Onsager's bound for Rf³²⁺

In atomic units and in the continuum, 72 electrons around a fixed charge 104 have H = Σ (pᵢ²/2 − 104/rᵢ) + Σ 1/rᵢⱼ, with 2556 pairs. Bound the lowest energy E.

Final and intermediate bounds are rounded outwards (lower ones down, upper ones up), with their coefficients rounded in the safe direction. Gaps and percentages come from the printed numbers.

1. Bare shells. The repulsion is positive and can be dropped. The levels −5408/n², with 2n² places each, fill as 2, 8, 18, 32, 12, so E ≥ −5408·(2 + 8/4 + 18/9 + 32/16 + 12/25) ≥ −45860.

2. Screened shells. Let v = δ/(e^(δr) − 1). Lowering the centrifugal 1/r² to v² + δv makes −104v solvable (Eckart), with levels −(104/n − nδ/2)²/2 for all ℓ < n. Once n²δ ≥ 208 a level counts as 0, which is higher. Their filled sum is at least
S = −(104 − δ/2)² − 4(52 − δ)² − 9(104/3 − 3δ/2)² − 16(26 − 2δ)² = −43264 + 3120δ − 177δ²/2, if δ ≥ 8.32, which unbinds n = 5 and leaves 12 of the 72 at zero energy.
A cloud with potential Q(1/r − v) turns p²/2 − 104/r into Q/104 of the screened operator plus 1 − Q/104 of the bare one, and each is filled separately.

3. One kernel for everything. The kernel w = 1/r − v has a positive Fourier transform (Mathieu's inequality), and w(0) = δ/2. So the w-energy of 72 unit charges and a central −Q, self-energies included, isn't negative: Σ 1/rᵢⱼ ≥ QΣ w(rᵢ) − (72 + Q²)δ/4. Here and below, the rows show the best Q from a scan of integers, and a few others.
Q = 36: E ≥ (9/26)S − (17/26)·45860 − (72/4 + 1296/4)δ ≥ −44970 + 738δ − 30.64δ², at least −40530 for δ = 12.
Q = 45: E ≥ (45/104)S − (59/104)·45860 − (72/4 + 2025/4)δ ≥ −44740 + 825.7δ − 38.30δ², at least −40300 for δ = 11.
Q = 72: E ≥ (9/13)S − (4/13)·45860 − (72/4 + 5184/4)δ ≥ −44070 + 846δ − 61.27δ², at least −41290 for δ = 8.4.

4. Onsager's inequality. The kernel (1 − e^(−μr))/r < 1/r is positive definite, and completing its square about a potential u(r)/r with u(0) = 0 gives Σ 1/rᵢⱼ ≥ Σ u(rᵢ)/rᵢ − ½∫(u′² + u″²/μ²)dr − 36μ. For u = Q(1 − rv) the integral term is Q²(δ + δ³/(5μ²))(15 − π²)/36, and (15 − π²)/36 < 1/7. The best μ/δ is near (Q²/630)^(1/3).
Q = 36, μ = 1.3δ: E ≥ (9/26)S − (17/26)·45860 − (1296/7 + 1296/(35·1.3²) + 72·1.3/2)δ ≥ −44970 + 826.1δ − 30.64δ², at least −39410 for δ = 13.
Q = 54, μ = 1.7δ: E ≥ (27/52)S − (25/52)·45860 − (2916/7 + 2916/(35·1.7²) + 72·1.7/2)δ ≥ −44520 + 1113δ − 45.96δ², at least −37790 for δ = 12.
Q = 72, μ = 2δ: E ≥ (9/13)S − (4/13)·45860 − (5184/7 + 5184/(35·2²) + 72·2/2)δ ≥ −44070 + 1310δ − 61.27δ², at least −37080 for δ = 11.
Q = 79, μ = 2.1δ: E ≥ (79/104)S − (25/104)·45860 − (6241/7 + 6241/(35·2.1²) + 72·2.1/2)δ ≥ −43890 + 1362δ − 67.23δ², at least −37000 for δ = 10.

5. A trial state. For this bound, take the filling 1s² 2p⁶ 2s² 3d¹⁰ 3s² 3p⁶ 4f¹⁴ 4s² 4p⁶ 4d¹⁰ 5g¹², which needn't be the atom's own. Average over determinants and drop exchange. By Newton's theorem each pair repels by at most ⟨1/r⟩ of its later member, so each subshell sees a point charge Z* and can be hydrogenic. Within a nodeless one there is a further factor 1 − C(4n, 2n)/16ⁿ, at most 5/8 for 1s, 0.73 for 2p, 0.78 for 3d, 0.81 for 4f and 0.83 for 5g. Some combination of hydrogenic 3d and 4d is orthogonal to the 3d already chosen, and serves as 4d with energy at most −Z*²/32; likewise for 2s, 3s, 3p, 4s and 4p.
1s²: Z* = 104 − 5/16 = 103.6875, energy −2·103.6875²/2 ≤ −10751
2p⁶: Z* = 104 − 2 − 2.5·0.73 = 100.175, energy −6·100.175²/8 ≤ −7526
2s²: Z* = 104 − 8 − 0.5 = 95.5, energy −2·95.5²/8 ≤ −2280
3d¹⁰: Z* = 104 − 10 − 4.5·0.78 = 90.49, energy −10·90.49²/18 ≤ −4549
3s²: Z* = 104 − 20 − 0.5 = 83.5, energy −2·83.5²/18 ≤ −774
3p⁶: Z* = 104 − 22 − 2.5 = 79.5, energy −6·79.5²/18 ≤ −2106
4f¹⁴: Z* = 104 − 28 − 6.5·0.81 = 70.735, energy −14·70.735²/32 ≤ −2189
4s²: Z* = 104 − 42 − 0.5 = 61.5, energy −2·61.5²/32 ≤ −236
4p⁶: Z* = 104 − 44 − 2.5 = 57.5, energy −6·57.5²/32 ≤ −619
4d¹⁰: Z* = 104 − 50 − 4.5 = 49.5, energy −10·49.5²/32 ≤ −765
5g¹²: Z* = 104 − 60 − 5.5·0.83 = 39.435, energy −12·39.435²/50 ≤ −373
The sum is −32168, and rounding up, E ≤ −32160.

Result: −37000 ≤ E ≤ −32160. Relative to the trial state's total binding, 32160, the gaps are 42.6% (no repulsion), 25.3% (Onsager, one kernel) and 15.0% (Onsager). Screening with Q = 79 closes 64.7% of the first gap.

Uncertified slack: at Q = 79 and δ = 10 the true one-particle levels are 1s² −5023, 2s² −995, 2p⁶ −989, 3s² −290, 3p⁶ −285, 3d¹⁰ −273, 4s² −90, 4p⁶ −85, 4d¹⁰ −76, 4f¹⁴ −61, 5s² −34, 5p⁶ −32, 5d⁴ −27. They sum to about −25662, against (79/104)S − (25/104)·45860 ≈ −26911, so step 2 loses 1249. A numerical mean field with exchange gives −33892, which is 1732 below the trial bound. That leaves 1859 of the gap 4840 to Onsager's step and that estimate's own error.

Second case. Onsager's bound for Ts⁴⁵⁺. 72 electrons around a fixed charge 117 have H = Σ (pᵢ²/2 − 117/rᵢ) + Σ 1/rᵢⱼ, with 2556 pairs.

1. Bare shells. The levels −13689/(2n²), with 2n² places each, fill as 2, 8, 18, 32, 12, so E ≥ −(13689/2)·(2 + 8/4 + 18/9 + 32/16 + 12/25) ≥ −58050.

2. Screened shells. Their filled sum is at least
S = −(117 − δ/2)² − 4(117/2 − δ)² − 9(39 − 3δ/2)² − 16(117/4 − 2δ)² = −54756 + 3510δ − 177δ²/2, if δ ≥ 9.36, which unbinds n = 5 and leaves 12 of the 72 at zero energy.

3. Onsager's inequality. The kernel (1 − e^(−μr))/r < 1/r is positive definite, and completing its square about a potential u(r)/r with u(0) = 0 gives Σ 1/rᵢⱼ ≥ Σ u(rᵢ)/rᵢ − ½∫(u′² + u″²/μ²)dr − 36μ. The best μ/δ is near (Q²/630)^(1/3).
Q = 36, μ = 1.3δ: E ≥ (4/13)S − (9/13)·58050 − (1296/7 + 1296/(35·1.3²) + 72·1.3/2)δ ≥ −57040 + 826.1δ − 27.24δ², at least −50780 for δ = 15.
Q = 54, μ = 1.7δ: E ≥ (6/13)S − (7/13)·58050 − (2916/7 + 2916/(35·1.7²) + 72·1.7/2)δ ≥ −56530 + 1113δ − 40.85δ², at least −48960 for δ = 14.
Q = 72, μ = 2δ: E ≥ (8/13)S − (5/13)·58050 − (5184/7 + 5184/(35·2²) + 72·2/2)δ ≥ −56030 + 1310δ − 54.47δ², at least −48160 for δ = 12.
Q = 81, μ = 2.2δ: E ≥ (9/13)S − (4/13)·58050 − (6561/7 + 6561/(35·2.2²) + 72·2.2/2)δ ≥ −55770 + 1374δ − 61.27δ², at least −48070 for δ = 11.

4. A trial state.
1s²: Z* = 117 − 5/16 = 116.6875, energy −2·116.6875²/2 ≤ −13615
2p⁶: Z* = 117 − 2 − 2.5·0.73 = 113.175, energy −6·113.175²/8 ≤ −9606
2s²: Z* = 117 − 8 − 0.5 = 108.5, energy −2·108.5²/8 ≤ −2943
3d¹⁰: Z* = 117 − 10 − 4.5·0.78 = 103.49, energy −10·103.49²/18 ≤ −5950
3s²: Z* = 117 − 20 − 0.5 = 96.5, energy −2·96.5²/18 ≤ −1034
3p⁶: Z* = 117 − 22 − 2.5 = 92.5, energy −6·92.5²/18 ≤ −2852
4f¹⁴: Z* = 117 − 28 − 6.5·0.81 = 83.735, energy −14·83.735²/32 ≤ −3067
4s²: Z* = 117 − 42 − 0.5 = 74.5, energy −2·74.5²/32 ≤ −346
4p⁶: Z* = 117 − 44 − 2.5 = 70.5, energy −6·70.5²/32 ≤ −931
4d¹⁰: Z* = 117 − 50 − 4.5 = 62.5, energy −10·62.5²/32 ≤ −1220
5g¹²: Z* = 117 − 60 − 5.5·0.83 = 52.435, energy −12·52.435²/50 ≤ −659
The sum is −42223, and rounding up, E ≤ −42220.

Result: −48070 ≤ E ≤ −42220. Relative to the trial state's total binding, 42220, the gaps are 37.5% (no repulsion) and 13.9% (Onsager). Screening with Q = 81 closes 63.0% of the first gap.

Uncertified slack: at Q = 81 and δ = 11 the true one-particle levels are 1s² −6409, 2s² −1307, 2p⁶ −1301, 3s² −408, 3p⁶ −402, 3d¹⁰ −389, 4s² −143, 4p⁶ −138, 4d¹⁰ −127, 4f¹⁴ −110, 5s² −61, 5p⁶ −58, 5d⁴ −52. They sum to about −34958, against (9/13)S − (4/13)·58050 ≈ −36453, so step 2 loses 1495. A numerical mean field with exchange gives −44335, which is 2115 below the trial bound. That leaves 2240 of the gap 5850 to Onsager's step and that estimate's own error.